The band edge of a layered potential

(a) A particle on the line has H = −d²/dx² + V (ħ²/2m = 1). V is periodic, and each period has layers of widths w = (1/2, 1, 1, 1/4) and heights h = (0, 10, 0, 2). Enclose the bottom E₀ of the spectrum.
(b) As in (a), with h = (0, 10, 0, 4).
(c) As in (a), with h = (0, 10, 0, 6).

Bounds are rounded outwards (lower ones down, upper ones up), the free gap is rounded down, and the rank-one test's sum is rounded up. Percentages come from the rounded numbers as printed.

(a) The bottom belongs to a periodic function, and H ≥ V + W′ − W² for any W. The mean of V is μ = (10 + 1/2)/(11/4) = 42/11, an upper bound. With W′ = μ − V, W passes the interfaces at 0, 21/11, −47/11, −5/11, 0 plus a constant, so centring it gives E₀ ≥ 42/11 − (34/11)² = −694/121 > −5.74, no better than min V.

On one period −d²/dx² ≥ Δ(1 − |1⟩⟨1|), with Δ ≤ 4π²/(Σw)², the free gap, and |1⟩ the normalized constant. By Cauchy–Schwarz, H ≥ E if E < Δ and Σw/(h + Δ − E) ≤ Σw/Δ. Here 64π²/121 > 26/5 = Δ, and E = 3/2 passes the rank-one test: 5/37 + 10/137 + 10/37 + 5/114 ≤ 0.5223 ≤ 55/104. So E₀ ≥ 3/2 = 1.5.

For an upper bound let g be periodic with mean zero and g″ = V − μ, so that ∫Vg = −∫g′². At depth t in each layer, the first-order correction is
  g = 115/176 − 25t/22 − 21t²/11: ∫g′² = 2263/968, ∫g² = 63443/929280
  g = −69/176 − 67t/22 + 34t²/11: ∫g′² = 4627/1452, ∫g² = 35293/42240
  g = −61/176 + 69t/22 − 21t²/11: ∫g′² = 1317/484, ∫g² = 75621/154880
  g = 155/176 − 15t/22 − 10t²/11: ∫g′² = 1225/5808, ∫g² = 56435/371712
In all ∫g′² = 4465/528, ∫g² = 52171/33792 and ∫(V − μ)g² = 64217/23232. So 1 + (2/3)g gives E₀ ≤ 42/11 + (−4465/594 + 64217/52272)/(11/4 + 52171/76032) < 1.99.

So 1.50 ≤ E₀ ≤ 1.99, a gap of 26% of the depth below V's mean (1.86). Numerically (uncertified) E₀ ≈ 1.954. On the same scale the lower bounds −5.74 and 1.50 miss it by 414% and 24%, and the upper bounds 3.82 and 1.99 by 100% and 1.9%.

(b) The mean of V is μ = (10 + 1)/(11/4) = 4, an upper bound. With W′ = μ − V, W passes the interfaces at 0, 2, −4, 0, 0 plus a constant, so centring it gives E₀ ≥ 4 − 3² = −5, no better than min V.

Here 64π²/121 > 26/5 = Δ, and E = 3/2 passes the rank-one test: 5/37 + 10/137 + 10/37 + 5/154 ≤ 0.511 ≤ 55/104. So E₀ ≥ 3/2 = 1.5.

At depth t in each layer, the first-order correction is
  g = 25/44 − 10t/11 − 2t²: ∫g′² = 722/363, ∫g² = 3127/58080
  g = −17/44 − 32t/11 + 3t²: ∫g′² = 364/121, ∫g² = 22007/29040
  g = −13/44 + 34t/11 − 2t²: ∫g′² = 916/363, ∫g² = 4469/9680
  g = 35/44 − 10t/11: ∫g′² = 25/121, ∫g² = 2725/23232
In all ∫g′² = 85/11, ∫g² = 89/64 and ∫(V − μ)g² = 82/33. So 1 + (2/3)g gives E₀ ≤ 4 + (−680/99 + 328/297)/(11/4 + 89/144) = 36628/16005 < 2.29.

So 1.50 ≤ E₀ ≤ 2.29, a gap of 45% of the depth below V's mean (1.75). Numerically (uncertified) E₀ ≈ 2.246. On the same scale the lower bounds −5.00 and 1.50 miss it by 414% and 43%, and the upper bounds 4.00 and 2.29 by 100% and 2.5%.

(c) The mean of V is μ = (10 + 3/2)/(11/4) = 46/11, an upper bound. With W′ = μ − V, W passes the interfaces at 0, 23/11, −41/11, 5/11, 0 plus a constant, so centring it gives E₀ ≥ 46/11 − (32/11)² = −518/121 > −4.281, no better than min V.

Here 64π²/121 > 26/5 = Δ, and E = 3/2 passes the rank-one test: 5/37 + 10/137 + 10/37 + 5/194 ≤ 0.505 ≤ 55/104. So E₀ ≥ 3/2 = 1.5.

At depth t in each layer, the first-order correction is
  g = 85/176 − 15t/22 − 23t²/11: ∫g′² = 4861/2904, ∫g² = 3497/84480
  g = −67/176 − 61t/22 + 32t²/11: ∫g′² = 4123/1452, ∫g² = 105989/154880
  g = −43/176 + 67t/22 − 23t²/11: ∫g′² = 3439/1452, ∫g² = 203647/464640
  g = 125/176 − 25t/22 + 10t²/11: ∫g′² = 1225/5808, ∫g² = 32435/371712
In all ∫g′² = 3745/528, ∫g² = 42283/33792 and ∫(V − μ)g² = 49583/23232. So 1 + (2/3)g gives E₀ ≤ 46/11 + (−3745/594 + 49583/52272)/(11/4 + 42283/76032) < 2.562.

So 1.500 ≤ E₀ ≤ 2.562, a gap of 63% of the depth below V's mean (1.68). Numerically (uncertified) E₀ ≈ 2.5024. On the same scale the lower bounds −4.281 and 1.500 miss it by 404% and 60%, and the upper bounds 4.182 and 2.562 by 100% and 3.5%.